Quantum Max Cut on a 4-regular graph with 10 vertices and 20 edges

On 10 qubits, hᵢⱼ = (1 − SWAPᵢⱼ)/2 projects on a singlet. Bound the top eigenvalue λ of Σ hᵢⱼ over the 20 edges 1–2, 1–4, 1–6, 1–9, 2–3, 2–7, 2–10, 3–4, 3–5, 3–10, 4–5, 4–8, 5–6, 5–7, 6–7, 6–9, 7–8, 8–9, 8–10, 9–10.

Bounds are rounded outwards (lower ones down, upper ones up). Percentages come from the printed bounds, and the share of λ that the matching achieves is rounded down.

Any state's score bounds λ from below. A maximum cut, {1,4,5,7,9,10} | {2,3,6,8}, misses 1–4, 1–9, 2–3, 4–5, 5–7, 9–10, and scores 14/2 as a product state. Singlets on the matching 1–9, 2–10, 3–5, 4–8, 6–7 leave 1/4 on the other edges, and score 5 + 15/4 = 8.75.

From above, a star of d edges has Σh ≤ (d+1)/2, so the positive parts of 2⟨h⟩ − 1 form a fractional matching. Its dual, yᵢ + yⱼ ≥ 1 with y = 1/2 on every vertex, gives λ ≤ (20 + 5)/2 = 12.5.

Squares of Hermitian operators are nonnegative, and expand by h² = h and {hᵢⱼ, hᵢₖ} = (hᵢⱼ + hᵢₖ − hⱼₖ)/2. Images are under the 10 symmetries generated by (1 2)(3 6)(4 7)(9 10) and (2 4)(5 10)(6 9)(7 8).
  (3 − 2(h₁,₂ + h₁,₄))² = 9 − 6(h₁,₂ + h₁,₄) − 2h₂,₄, weight 1, 5 images
  (3 − 2(h₁,₆ + h₁,₉ + h₆,₉))² = 9 − 6(h₁,₆ + h₁,₉ + h₆,₉), weight 2, 5 images
The weighted sum is ≥ 0, with constant 5×9 + 5×2×9 = 135. Dropping non-edges, each coefficient of −h should reach 12:
  1–2, 1–4, 2–7, 4–8, 7–8: 2×6 = 12
  10 edges like 1–6: 2×6 = 12
  3–5, 3–10, 5–6, 6–9, 9–10: 2×6 = 12
So λ ≤ 135/12 = 11.25.

Diagonalization certifies 9.99423 ≤ λ ≤ 9.99424. Measured from the lower end, the stars are 25% off and these squares 13%. At level k of a hierarchy, a semidefinite program finds the best sum of squares of degree-k polynomials in Paulis or swaps:
  Pauli level 1 (7 moments): λ ≤ 13.3702, 34% off
  swap level 1 (81 moments): λ ≤ 10.4972, 5.0% off
  Pauli level 2 (81 moments, 0.1 s): λ ≤ 10.3040, 3.1% off
  swap level 1 plus products of two edges (404 moments, 0.8 s): λ ≤ 9.99424, <0.001% off

Uncertified ⟨h⟩ at swap level 1 (in brackets, one of several top eigenstates, symmetrized), for one edge of each symmetry class: 0.62 (0.59) on 1–2, 0.46 (0.44) on 1–6, 0.57 (0.53) on 3–5.

Total spin 5 scores 0. For each lower total spin S, the top eigenvalue, and its bound from swap level 1 with ⟨hS²⟩ = S(S+1)⟨h⟩ imposed:
  S = 4, irrep [9,1], dimension 10 − 1 = 9: x/2 ≈ 3.233, where x⁴ − 18x³ + 116x² − 315x + 305 = 0; bound 3.421
  S = 3, irrep [8,2], dimension 45 − 10 = 35: 5.925; bound 6.371
  S = 2, irrep [7,3], dimension 120 − 45 = 75: 8.158; bound 8.574
  S = 1, irrep [6,4], dimension 210 − 120 = 90: 9.537; bound 9.981
  S = 0, irrep [5,5], dimension 252 − 210 = 42: 9.994; bound 10.466
Only S = 0 has a bound reaching λ.

By the printed squares alone, the matching achieves 8.75/11.25 ≥ 77.7% of λ.